Closed-form bounds for a C₂₄H₁₈ hydrocarbon with four hexagons in the Hubbard model

The molecule is C₂₄H₁₈, with the SMILES C(=Cc1ccc2cc(-c3ccccc3)ccc2c1)c1ccccc1. Its 24 carbons, numbered in that order, have one π orbital each, and the 27 bonds are 1–2–…–14, 15–16–17–18, 19–20–21–22–23–24, 1–19, 3–18, 6–17, 8–15, 9–14 and 19–24. The Hamiltonian is H = −t Σ hᵢⱼ + U Σ nᵢ↑nᵢ↓, where hᵢⱼ = Σσ (c†ᵢσ cⱼσ + h.c.) hops along a bond. Here t = 1 and U = 8, so energies are in units of t.

We bracket E₀, the lowest energy of this finite lattice model with 24 π electrons, from the bond graph and its spectrum. Working figures are rounded, while bounds come from interval arithmetic.

Bounds are rounded outwards (lower ones down, upper ones up), and working figures to the nearest. Gaps and percentages come from the printed bounds.

The graph is bipartite, with the 12 atoms 1, 3, 5, 7, 9, 11, 13, 15, 17, 20, 22 and 24 on one sublattice and 12 on the other, so by Lieb's theorem the ground state has spin 0. Its adjacency matrix A has no zero eigenvalues, and the eigenvalues are ±x, where y = x² solves y¹² − 27y¹¹ + 315y¹⁰ − … + 144 = 0. So x = 2.4056, 2.1866, 2.1028, 1.7899, 1.4708, 1.3337, 1.2240, 1 (twice), 0.8270, 0.7024 and 0.4346. Dropping the repulsion gives E₀ ≥ −2Σx ≥ −32.955.

Langer and Mattis's bound splits H − 48 by spin, into two copies of Tσ + 2Σsᵢ(nᵢσ − ½), where Tσ is one spin's hopping and sᵢ = 2nᵢ,−σ − 1 = ±1 is conserved. With s the diagonal matrix of those signs, each is at least −½tr√(A² + 4 − 2(As + sA)). Changing sign on one sublattice reverses only the last term, so by concavity it can be dropped:
E₀ ≥ 48 − tr√(A² + 4) ≈ 48 − 2(3.1284 + 2.9633 + 2.9020 + 2.6840 + 2.4826 + 2.4039 + 2.3448 + 2×2.2361 + 2.1642 + 2.1198 + 2.0467) = −11.4238, and the certified bound is E₀ ≥ −11.424.

Counting closed walks avoids the eigenvalues. From tr A² = 54, Jensen's inequality gives E₀ ≥ 48 − 24√(9/4 + 4) ≥ −12.000. The graph has 27 bonds, 36 two-bond paths, 47 three-bond paths, six three-armed stars and four 6-cycles, so tr A⁴ = 2×27 + 4×36 = 198 and tr A⁶ = 2×27 + 12×36 + 6×47 + 12×6 + 12×4 = 888. The Gauss rule with these moments of y = x² has nodes at the roots of 51y² − 295y + 243, 0.995 and 4.789, with weights 16.061 and 7.939. It can only overestimate √(y + 4), whose fourth derivative is negative, so E₀ ≥ −11.432, which recovers 99% of the 0.576 that Jensen lost.

For upper bounds, let the two spins fill the negative levels of −A with opposite staggered potentials ±Δ. At Δ = 3.7, with ω = √(x² + Δ²), each eigenvalue ±x contributes −x²/ω to the hopping energy and Δ/ω to the total staggered moment.

x | eigenvalues | ω | x²/ω | Δ/ω
2.4056 | 2 | 4.4133 | 1.3112 | 0.8384
2.1866 | 2 | 4.2978 | 1.1125 | 0.8609
2.1028 | 2 | 4.2558 | 1.0390 | 0.8694
1.7899 | 2 | 4.1102 | 0.7795 | 0.9002
1.4708 | 2 | 3.9816 | 0.5433 | 0.9293
1.3337 | 2 | 3.9330 | 0.4523 | 0.9408
1.2240 | 2 | 3.8972 | 0.3844 | 0.9494
1.0000 | 4 | 3.8328 | 0.2609 | 0.9654
0.8270 | 2 | 3.7913 | 0.1804 | 0.9759
0.7024 | 2 | 3.7661 | 0.1310 | 0.9824
0.4346 | 2 | 3.7254 | 0.0507 | 0.9932

The hopping energy is −13.0122, and the moment per atom is m = 0.93089. Each atom's double occupancy is (1 − mᵢ²)/4, and uneven moments only lower the total, so this spin-density wave's repulsion is at most 48(1 − m²) ≈ 6.4053, and E₀ ≤ −6.606. A self-consistent unrestricted determinant reaches −6.613, with |n↑ − n↓| = 0.94 (1, 2, 4, 5, 7, 10, 11, 12, 13, 14, 15, 16, 18, 20, 21, 22, 23, 24) and 0.91 (3, 6, 8, 9, 17, 19) on the atoms in brackets.

A product of singlets puts the six-electron ground state on the hexagons {3, 4, 5, 6, 17, 18}, {9, 10, 11, 12, 13, 14} and {19, 20, 21, 22, 23, 24} (at most −2.0481 each) and the two-electron one on 1–2, 7–8 and 15–16 (4 − √20 = −0.4721 each). The other six bonds average to zero, so E₀ ≤ −7.560.

With the product of singlets, −11.424 ≤ E₀ ≤ −7.560, a gap of 51% of that state's binding energy from separate atoms. Redoing the closed-form constructions at other U, with Δ retuned (to 0, the free determinant, for U ≤ 2), gives:

U | E₀ ≥ | ≤ spin-density wave | ≤ product of singlets | gap to the best of these
0.5 | −30.127 | −29.954 | −27.122 | 0.58%
1 | −27.630 | −26.954 | −24.487 | 2.5%
2 | −23.495 | −20.954 | −19.936 | 12%
4 | −17.706 | −12.470 | −13.491 | 31%
16 | −6.409 | −3.356 | −3.919 | 64%